A lower bound worked in full for hydroxydiazene (HNNOH), (4e, 4o)

The model geometry is planar Cs, with these bond lengths in Å: N1–N2 1.23; N2–O 1.33; N1–H1 1.02; O–H2 0.98. Angles: O–N2–N1 113°, H1–N1–N2 107°, H2–O–N2 107°. Dihedrals: O–N2–N1–H1 180°, H2–O–N2–N1 0°. H is the Coulomb Hamiltonian of 4 electrons in the 4 natural orbitals of a ¹A′ CASSCF/cc-pVDZ solution, with 10 inner orbitals (9 a′, 1 a″) kept full.

Orbitals (Cs labels; main atomic weights):
1 (a′): σ(N1–N2); N1 2p 46%, N2 2p 45%
2 (a″): π(N1–N2); N1 2p 55%, N2 2p 43%
3 (a″): π*(N1–N2); N2 2p 50%, N1 2p 45%
4 (a′): σ*(N1–N2); N1 2p 35%, N2 2p 31%, N2 2s 16%

With E_pq = Σ_σ a†_pσ a_qσ, and leaving out the constant energy of the nuclei and inner orbitals, H = Σ h_pq E_pq + ½ Σ (pq|rs)(E_pq E_rs − δ_qr E_ps). The integrals below, rounded to whole millihartrees (mEh), define this finite model, whose lower bounds say nothing about the continuum. Those not related to them by permutation symmetry are zero.
h₁₁ = −2787, h₂₂ = −2185, h₃₃ = −1880, h₄₄ = −1623, h₁₄ = 8, h₂₃ = −27
(11|11) = 780, (22|22) = 543, (33|33) = 610, (44|44) = 832, (11|22) = 582, (11|33) = 599, (11|44) = 780, (22|33) = 561, (22|44) = 606, (33|44) = 645
(12|12) = 43, (13|13) = 18, (14|14) = 199, (23|23) = 181, (24|24) = 32, (34|34) = 46
(11|14) = 9, (11|23) = −1, (12|13) = −3, (12|24) = −2, (12|34) = −39, (13|24) = −22, (13|34) = 4, (14|22) = −11, (14|23) = −150, (14|33) = 12, (14|44) = 3, (22|23) = 20, (23|33) = −6, (23|44) = 5

Enclose its lowest singlet energy E by a trial state and a certificate short enough to check.

Energy bounds are rounded outwards (lower ones down, upper ones up), and floors on eigenvalues and the certificate's constant are rounded down. Gaps come from the printed energies.

The determinant Φ with occupations |2200⟩ has E₀ = 2h₁₁ + 2h₂₂ + (11|11) + (22|22) + 4(11|22) − 2(12|12) = −6379. These orthogonal functions have its spin:
E₃₂²Φ/2, with coupling to Φ (23|23) = 181, lies −2h₂₂ + 2h₃₃ − (22|22) + (33|33) − 4(11|22) + 4(11|33) + 2(12|12) − 2(13|13) = 795 above it
E₃₂E₄₁Φ, with squared norm 4 and coupling to Φ −2(13|24) + 4(14|23) = −556
E₄₁²Φ/2, with coupling to Φ (14|14) = 199
E₃₁²E₄₂²Φ/4, with coupling to Φ 0
On Φ and these, H − E₀ has the lower triangle [0; 181, 795; −556, −522, 7950; 199, 0, −522, 2498; 0, 199, −556, 181, 3303]. The coefficients 1, −0.18, 0.05, −0.07, 0.02 give E ≤ −6379 − 79.4272/1.0477 ≤ −6454.81. Full CI, which is numerically exact, gives E ≤ −6457.355, so the correlation energy E₀ − E is 78.355 mEh.

On 4 electrons, H is a sum over pairs of K = (h + h′)/3 + v, where h and h′ act on the pair's two electrons and v is their repulsion. A singlet has on average 3 singlet and 3 triplet pairs. Each costs at least K's lowest eigenvalue for its spin (the D condition). The normalized pair 11 has 2×(−2787)/3 + 780 = −1078.0, and 12 has (−2787 − 2185)/3 + 582 ± 43. Here are K's blocks, as rounded lower triangles, each with a floor on its eigenvalues that was proved by exact elimination.
Singlet 11, 14, 22, 23, 33, 44: [−1078.0; 16.5, −491.0; 43.0, −2.8, −913.7; −4.2, −61.0, 15.6, −613.0; 18.0, 5.7, 181.0, −21.2, −643.3; 199.0, 8.0, 32.0, 0, 46.0, −250.0] ≥ −1130.9
Singlet 12, 13, 24, 34: [−1032.3; −13.0, −938.7; −10.3, −189.0, −631.3; −172.0, 18.7, −4.0, −476.7] ≥ −1083.8
Triplet 12, 13, 24, 34: [−1118.3; −7.0, −974.7; 6.3, 111.0, −695.3; 128.0, −10.7, −4.0, −568.7] ≥ −1147.1
Triplet 14, 23: [−889.0; −17.0, −975.0] ≥ −978.3
So E ≥ −3×1130.9 − 3×1147.1 = −6834.0, a gap of 481% of the correlation energy.

Holes give the Q condition. The full shell has the Fock elements F₁₁ = −2787 + 780 + 2×582 − 43 + 2×599 − 18 + 2×780 − 199 = 1655, F₂₂ = −2185 + 543 + 2×582 − 43 + 2×561 − 181 + 2×606 − 32 = 1600, F₃₃ = −1880 + 610 + 2×599 − 18 + 2×561 − 181 + 2×645 − 46 = 2095, F₄₄ = −1623 + 832 + 2×780 − 199 + 2×606 − 32 + 2×645 − 46 = 2994, F₁₄ = 20 and F₂₃ = −2, and the energy tr(h + F) = −131. Its 4 holes have −F for h and the same repulsion, and form 3 singlet and 3 triplet pairs.
Singlet 11, 14, 22, 23, 33, 44: [−323.3; 3.3, −570.7; 43.0, −2.8, −523.7; −4.2, −61.0, 29.2, −489.7; 18.0, 5.7, 181.0, −7.5, −786.7; 199.0, −5.2, 32.0, 0, 46.0, −1164.0] ≥ −1212.8
Singlet 12, 13, 24, 34: [−460.0; −3.3, −633.0; −19.7, −189.0, −893.3; −172.0, 9.3, 5.7, −1005.3] ≥ −1055.4
Triplet 12, 13, 24, 34: [−546.0; 2.7, −669.0; 15.7, 111.0, −957.3; 128.0, −1.3, 5.7, −1097.3] ≥ −1125.7
Triplet 14, 23: [−968.7; −17.0, −851.7] ≥ −971.2
So E ≥ −131 − 3×1212.8 − 3×1125.7 = −7146.5, a gap of 880%.

Subtracting squares first does better. Let γ_pq = ⟨E_pq⟩ and Γ_pq,rs = Σ_στ ⟨a†_pσ a†_qτ a_sτ a_rσ⟩ = Γ_qp,sr = Γ_rs,pq in a real state, so that ⟨H⟩ = Σ h_pq γ_pq + ½ Σ (pr|qs) Γ_pq,rs. ‖B‖² is ⟨B†B⟩ summed over any spin components, P†_pq = a†_p↑a†_q↓ + a†_q↑a†_p↓ (one term if p = q), and T†_pq creates a normalized triplet pair.
s₁ = ‖E₁₄ − 0.48E₂₃ − 0.2E₃₂ + 0.13E₄₁‖² = 0.0169γ₁₁ + 0.04γ₂₂ + 0.2304γ₃₃ + γ₄₄ + 1.0169Γ₁₄,₄₁ + 0.2704Γ₂₃,₃₂ + 0.26Γ₁₁,₄₄ − 0.5248Γ₁₂,₄₃ − 1.012Γ₁₃,₄₂ + 0.192Γ₂₂,₃₃
s₂ = ‖T†₁₄‖² = 3 − 1.5γ₁₁ − 1.5γ₄₄ + 0.5Γ₁₄,₁₄ − 0.5Γ₁₄,₄₁
s₃ = ‖P†₁₁ + 0.43P†₂₂ + 0.1P†₃₃ + 0.1P†₄₄‖² = 1.2049 − γ₁₁ − 0.1849γ₂₂ − 0.01γ₃₃ − 0.01γ₄₄ + 0.5Γ₁₁,₁₁ + 0.09245Γ₂₂,₂₂ + 0.005Γ₃₃,₃₃ + 0.005Γ₄₄,₄₄ + 0.43Γ₁₁,₂₂ + 0.1Γ₁₁,₃₃ + 0.1Γ₁₁,₄₄ + 0.043Γ₂₂,₃₃ + 0.043Γ₂₂,₄₄ + 0.01Γ₃₃,₄₄
s₄ = ‖E₁₂ − 0.44E₄₃ + 0.05E₁₃‖² = γ₂₂ + 0.1961γ₃₃ + 0.1γ₂₃ + Γ₁₂,₂₁ + 0.0025Γ₁₃,₃₁ + 0.1936Γ₃₄,₄₃ + 0.1Γ₁₂,₃₁ − 0.88Γ₁₃,₂₄ − 0.044Γ₁₃,₃₄
s₅ = ‖P†₂₂ − 0.44P†₁₁ + 0.18P†₃₃ − 0.01P†₄₄‖² = 1.2261 − 0.1936γ₁₁ − γ₂₂ − 0.0324γ₃₃ − 0.0001γ₄₄ + 0.0968Γ₁₁,₁₁ + 0.5Γ₂₂,₂₂ + 0.0162Γ₃₃,₃₃ + 0.00005Γ₄₄,₄₄ − 0.44Γ₁₁,₂₂ − 0.0792Γ₁₁,₃₃ + 0.0044Γ₁₁,₄₄ + 0.18Γ₂₂,₃₃ − 0.01Γ₂₂,₄₄ − 0.0018Γ₃₃,₄₄
s₆ = ‖P†₂₂ + 0.23P†₂₃ + 0.19P†₃₃‖² = 1.1419 − 1.0529γ₂₂ − 0.089γ₃₃ − 0.5474γ₂₃ + 0.5Γ₂₂,₂₂ + 0.0529Γ₂₃,₂₃ + 0.0529Γ₂₃,₃₂ + 0.01805Γ₃₃,₃₃ + 0.46Γ₂₂,₂₃ + 0.19Γ₂₂,₃₃ + 0.0874Γ₂₃,₃₃
s₇ = ‖E₁₃ − 0.07E₁₂ − 0.04E₄₃‖² = 0.0049γ₂₂ + 1.0016γ₃₃ − 0.14γ₂₃ + 0.0049Γ₁₂,₂₁ + Γ₁₃,₃₁ + 0.0016Γ₃₄,₄₃ − 0.14Γ₁₂,₃₁ + 0.0056Γ₁₃,₂₄ − 0.08Γ₁₃,₃₄
s₈ = ‖P†₁₁ + 0.13P†₁₄ + 0.1P†₄₄‖² = 1.0438 − 1.0169γ₁₁ − 0.0269γ₄₄ − 0.286γ₁₄ + 0.5Γ₁₁,₁₁ + 0.0169Γ₁₄,₁₄ + 0.0169Γ₁₄,₄₁ + 0.005Γ₄₄,₄₄ + 0.26Γ₁₁,₁₄ + 0.1Γ₁₁,₄₄ + 0.026Γ₁₄,₄₄
s₉ = ‖E₂₃ + 0.52E₁₄ + 0.13E₃₂ − 0.06E₄₁‖² = 0.0036γ₁₁ + 0.0169γ₂₂ + γ₃₃ + 0.2704γ₄₄ + 0.274Γ₁₄,₄₁ + 1.0169Γ₂₃,₃₂ − 0.0624Γ₁₁,₄₄ + 0.0152Γ₁₂,₄₃ + 1.0244Γ₁₃,₄₂ + 0.26Γ₂₂,₃₃

In ⟨H⟩ − 484s₁ − 94.6s₂ − 123s₃ − 145.1s₄ − 30s₅ − 76s₆ − 115.7s₇ − 106.6s₈ − 114s₉, these coefficients change:
constant: −3×94.6 − 1.2049×123 − 1.2261×30 − 1.1419×76 − 1.0438×106.6 ≥ −666.84
γ₁₁: −2787 − 0.0169×484 + 1.5×94.6 + 123 + 0.1936×30 + 1.0169×106.6 − 0.0036×114 ≈ −2416.48
γ₂₂: −2185 − 0.04×484 + 0.1849×123 − 145.1 + 30 + 1.0529×76 − 0.0049×115.7 − 0.0169×114 ≈ −2219.19
γ₃₃: −1880 − 0.2304×484 + 0.01×123 − 0.1961×145.1 + 0.0324×30 + 0.089×76 − 1.0016×115.7 − 114 ≈ −2240.89
γ₄₄: −1623 − 484 + 1.5×94.6 + 0.01×123 + 0.0001×30 + 0.0269×106.6 − 0.2704×114 ≈ −1991.83
γ₁₄: 16 + 0.286×106.6 ≈ 46.49
γ₂₃: −54 − 0.1×145.1 + 0.5474×76 + 0.14×115.7 ≈ −10.71
Γ₁₁,₁₁: 390 − 0.5×123 − 0.0968×30 − 0.5×106.6 ≈ 272.3
Γ₁₂,₂₁: 43 − 145.1 − 0.0049×115.7 ≈ −102.67
Γ₁₃,₃₁: 18 − 0.0025×145.1 − 115.7 ≈ −98.06
Γ₁₄,₁₄: 780 − 0.5×94.6 − 0.0169×106.6 ≈ 730.9
Γ₁₄,₄₁: 199 − 1.0169×484 + 0.5×94.6 − 0.0169×106.6 − 0.274×114 ≈ −278.92
Γ₂₂,₂₂: 271.5 − 0.09245×123 − 0.5×30 − 0.5×76 ≈ 207.13
Γ₂₃,₂₃: 561 − 0.0529×76 ≈ 556.98
Γ₂₃,₃₂: 181 − 0.2704×484 − 0.0529×76 − 1.0169×114 ≈ −69.82
Γ₃₃,₃₃: 305 − 0.005×123 − 0.0162×30 − 0.01805×76 ≈ 302.53
Γ₃₄,₄₃: 46 − 0.1936×145.1 − 0.0016×115.7 ≈ 17.72
Γ₄₄,₄₄: 416 − 0.005×123 − 0.00005×30 − 0.005×106.6 ≈ 414.85
Γ₁₁,₁₄: 18 − 0.26×106.6 ≈ −9.72
Γ₁₁,₂₂: 43 − 0.43×123 + 0.44×30 = 3.31
Γ₁₁,₃₃: 18 − 0.1×123 + 0.0792×30 ≈ 8.08
Γ₁₁,₄₄: 199 − 0.26×484 − 0.1×123 − 0.0044×30 − 0.1×106.6 + 0.0624×114 ≈ 57.18
Γ₁₂,₃₁: −6 − 0.1×145.1 + 0.14×115.7 ≈ −4.31
Γ₁₂,₄₃: −300 + 0.5248×484 − 0.0152×114 ≈ −47.73
Γ₁₃,₂₄: −78 + 0.88×145.1 − 0.0056×115.7 ≈ 49.04
Γ₁₃,₃₄: 8 + 0.044×145.1 + 0.08×115.7 ≈ 23.64
Γ₁₃,₄₂: −300 + 1.012×484 − 1.0244×114 ≈ 73.03
Γ₁₄,₄₄: 6 − 0.026×106.6 ≈ 3.23
Γ₂₂,₂₃: 40 − 0.46×76 = 5.04
Γ₂₂,₃₃: 181 − 0.192×484 − 0.043×123 − 0.18×30 − 0.19×76 − 0.26×114 ≈ 33.3
Γ₂₂,₄₄: 32 − 0.043×123 + 0.01×30 ≈ 27.01
Γ₂₃,₃₃: −12 − 0.0874×76 ≈ −18.64
Γ₃₃,₄₄: 46 − 0.01×123 + 0.0018×30 ≈ 44.82
Sharing each, unrounded, among its equal moments gives new integrals, and a new K.
Singlet 11, 14, 22, 23, 33, 44: [−1066.39; 4.09, −1017.45; 3.31, −2.83, −1065.20; −4.24, −61.00, 1.04, −999.53; 8.08, 5.66, 33.30, −15.71, −888.87; 57.18, 13.24, 27.01, 0, 44.82, −498.18] ≥ −1072.51
Singlet 12, 13, 24, 34: [−1065.89; −4.94, −1051.52; −5.25, 61.03, −765.67; −45.86, 31.57, 3.22, −748.18] ≥ −1072.49
Triplet 12, 13, 24, 34: [−860.56; −0.63, −855.39; 1.25, −11.99, −829.67; 1.86, −7.93, 3.22, −783.63] ≥ −860.66
Triplet 14, 23: [−459.62; −17.00, −859.89] ≥ −860.62
So E ≥ −666.84 − 3×1072.51 − 3×860.66 = −6466.35, a gap of 11%, and with the short trial state −6466.35 ≤ E ≤ −6454.81.

What each square buys, with the weights optimized afresh each time:
square | E ≥ with those up to it | E ≥ with all but it
s₁ | −6711 | −6639.7
s₂ | −6579.3 | −6523.2
s₃ | −6525.1 | −6540.7
s₄ | −6491.3 | −6525.1
s₅ | −6482.3 | −6468.0
s₆ | −6480.6 | −6480.2
s₇ | −6476.4 | −6475.2
s₈ | −6473.2 | −6473.5
s₉ | −6466.0 | −6473.2

A semidefinite program over all squares of aa, a†a† and a†a (DQG) certifies −6459.342 (a gap of 2.5%, in 0.03 s). Adding T1 and T2′, the sums of two squares of cubic operators whose three-electron terms cancel, gives −6457.409 (a gap of 0.069%, in 0.07 s).